Four strictly correlated electrons in a Gaussian dot with a dome-shaped core

In the continuous plane, four electrons have a density ρ that is the sum of a part ∝ (1 − r²/4)² for r < 2, holding 3, and a part ∝ exp(−r²/25), holding 1. Pairs at distance d repel with w = 1/d. V is the least mean repulsion of any plan, a joint distribution of the 4 positions with density ρ.

Bounds on V and on integrals are rounded outwards (lower ones down, upper ones up), and percentages come from the printed numbers unless stated otherwise. The tangent's constant term is rounded down.

For a closed-form bound, project each position stereographically to a unit vector X in three dimensions, with r = 1.1 on the equator. Then 1/d = cc′/|X − X′| for c² = 2.2/(1.21 + r²). By its tangent in |X − X′|² near 1.65², 1/|X − X′| is at least 0.6864 + 0.2226 X·X′. The pair sums are squares of Σc and ΣcX less self-terms, and a mean square is at least the squared mean. With ∫ρc ≥ 3.540, ∫ρc² ≤ 3.569 and |∫ρcX| ≥ 0.66, this gives V ≥ ½[0.6864(3.540² − 3.569) + 0.2226(0.66² − 3.569)] ≥ 2.72.

Upper bounds. The mean number N(r) within r is 1, 2, … at r = 0.703, 1.09, 1.64. Cut ρ into 1600 thin annuli of equal weight, deal them into 400 equally likely configurations, optimize each one's angles and rotate it at random. Placing electrons at N(r) = t, 1 + t, 2 + t, … for 0 < t < 1 gives V ≤ 2.81181, the zigzag t, 2 − t, 2 + t, 4 − t gives 2.75926, and annealing the deal gives 2.73335 (2 s).

Lower bounds. Suppose w ≥ g = u(r) + u(r′) + Σ_{l≤L} K_l(r, r′) cos lθ at all radii and mutual angles θ, where each kernel K_l is positive semidefinite. Summed over all pairs and self-pairs, its term is a sum of squared multipole moments, which average at least those of ρ (zero for l > 0). So V ≥ 3∫ρu + ½∬ρρK₀ − ½Σ∫ρK_l(r, r). A semidefinite program finds g in 18 radial splines, and interval arithmetic checks it everywhere, lowering it slightly where needed. Gaps to the best plan are relative to its repulsion:
L | unknowns | V ≥ | gap | time | g at r = r′ = 1.1
0 | 171 | 2.40880 | 12% | 5 s | 0.454
1 | 342 | 2.72897 | 0.16% | 7 s | 0.619 + 0.191 cos θ
2 | 513 | 2.73046 | 0.11% | 7 s | 0.637 + 0.216 cos θ + 0.012 cos 2θ
3 | 684 | 2.73058 | 0.10% | 9 s | 0.636 + 0.216 cos θ + 0.011 cos 2θ
Terms of g under 0.0005 in size are left out.

So 2.73058 ≤ V ≤ 2.73335. What follows is uncertified. In the best plan, multipole fluctuations account for 5% of the unrounded gap (l = 0), 11% (l = 1), 3% (l = 2) and 2% (l = 3). The rest is any other l, w − g on the plan's pairs, and discretization.

The bound's derivative approximates the Kantorovich potential v = δV/δρ; a trap −v would balance the repulsion. The last three columns are averages over the best plan, for an electron at r and for the count within r:
r | N(r) | ρ | v − v(6.3) | r² × outward force | distance to nearest neighbour | count's variance
0.3 | 0.20 | 0.70 | 2.07 | 0.05 | 1.3 | 0.16
0.53 | 0.60 | 0.63 | 1.91 | 0.23 | 1.3 | 0.24
0.7 | 0.99 | 0.56 | 1.77 | 0.43 | 1.3 | 0.05
0.86 | 1.40 | 0.49 | 1.63 | 0.64 | 1.3 | 0.24
1 | 1.77 | 0.42 | 1.51 | 0.83 | 1.4 | 0.31
1.2 | 2.27 | 0.31 | 1.35 | 1.09 | 1.5 | 0.43
1.4 | 2.68 | 0.20 | 1.21 | 1.35 | 1.5 | 0.29
1.6 | 2.96 | 0.10 | 1.07 | 1.66 | 1.6 | 0.05
3.6 | 3.40 | 0.0076 | 0.327 | 2.61 | 3.3 | 0.24
6.3 | 3.80 | 0.0026 | 0 | 2.88 | 5.9 | 0.16

How closely the rounded series for g follow w at r = r′ = 1.1:
θ | w | L = 1 | L = 2 | L = 3
15° | 3.482 | 0.803 | 0.856 | 0.854
30° | 1.756 | 0.784 | 0.830 | 0.829
45° | 1.188 | 0.754 | 0.790 | 0.789
60° | 0.909 | 0.715 | 0.739 | 0.739
75° | 0.747 | 0.668 | 0.683 | 0.682
90° | 0.643 | 0.619 | 0.625 | 0.625
105° | 0.573 | 0.570 | 0.571 | 0.571
120° | 0.525 | 0.524 | 0.523 | 0.523
150° | 0.471 | 0.454 | 0.456 | 0.454
180° | 0.455 | 0.428 | 0.433 | 0.431

Each program's dual is a relaxed pair distribution. In any plan 4 + 2⟨Σ_{i<j} cos lθ⟩ is a mean square, but these distributions need to keep it nonnegative only for l ≤ L:
l | L = 1 | L = 2 | L = 3 | plan
1 | 0.6 | 0.7 | 0.7 | 0.7
2 | −0.8 | 0.9 | 0.9 | 0.8
3 | 11 | 9 | 9 | 9
4 | 2.1 | 2.3 | 2.6 | 1.5
5 | 1.8 | 0.009 | 1.2 | 1.0
6 | 11 | 10 | 9 | 5

Some of the plan's configurations, as radii and angles from the outermost, with their repulsion before rounding:
1.8 at 0°, 1.6 at 138°, 1.2 at 248°, 0.21 at 58°: repulsion 3.07
3.0 at 0°, 1.4 at 139°, 0.99 at 250°, 0.37 at 31°: repulsion 2.83
3.9 at 0°, 1.3 at 151°, 0.84 at 262°, 0.48 at 42°: repulsion 2.72
6.2 at 0°, 1.1 at 143°, 0.86 at 257°, 0.58 at 26°: repulsion 2.55
7.2 at 0°, 1.1 at 166°, 0.76 at 281°, 0.66 at 51°: repulsion 2.51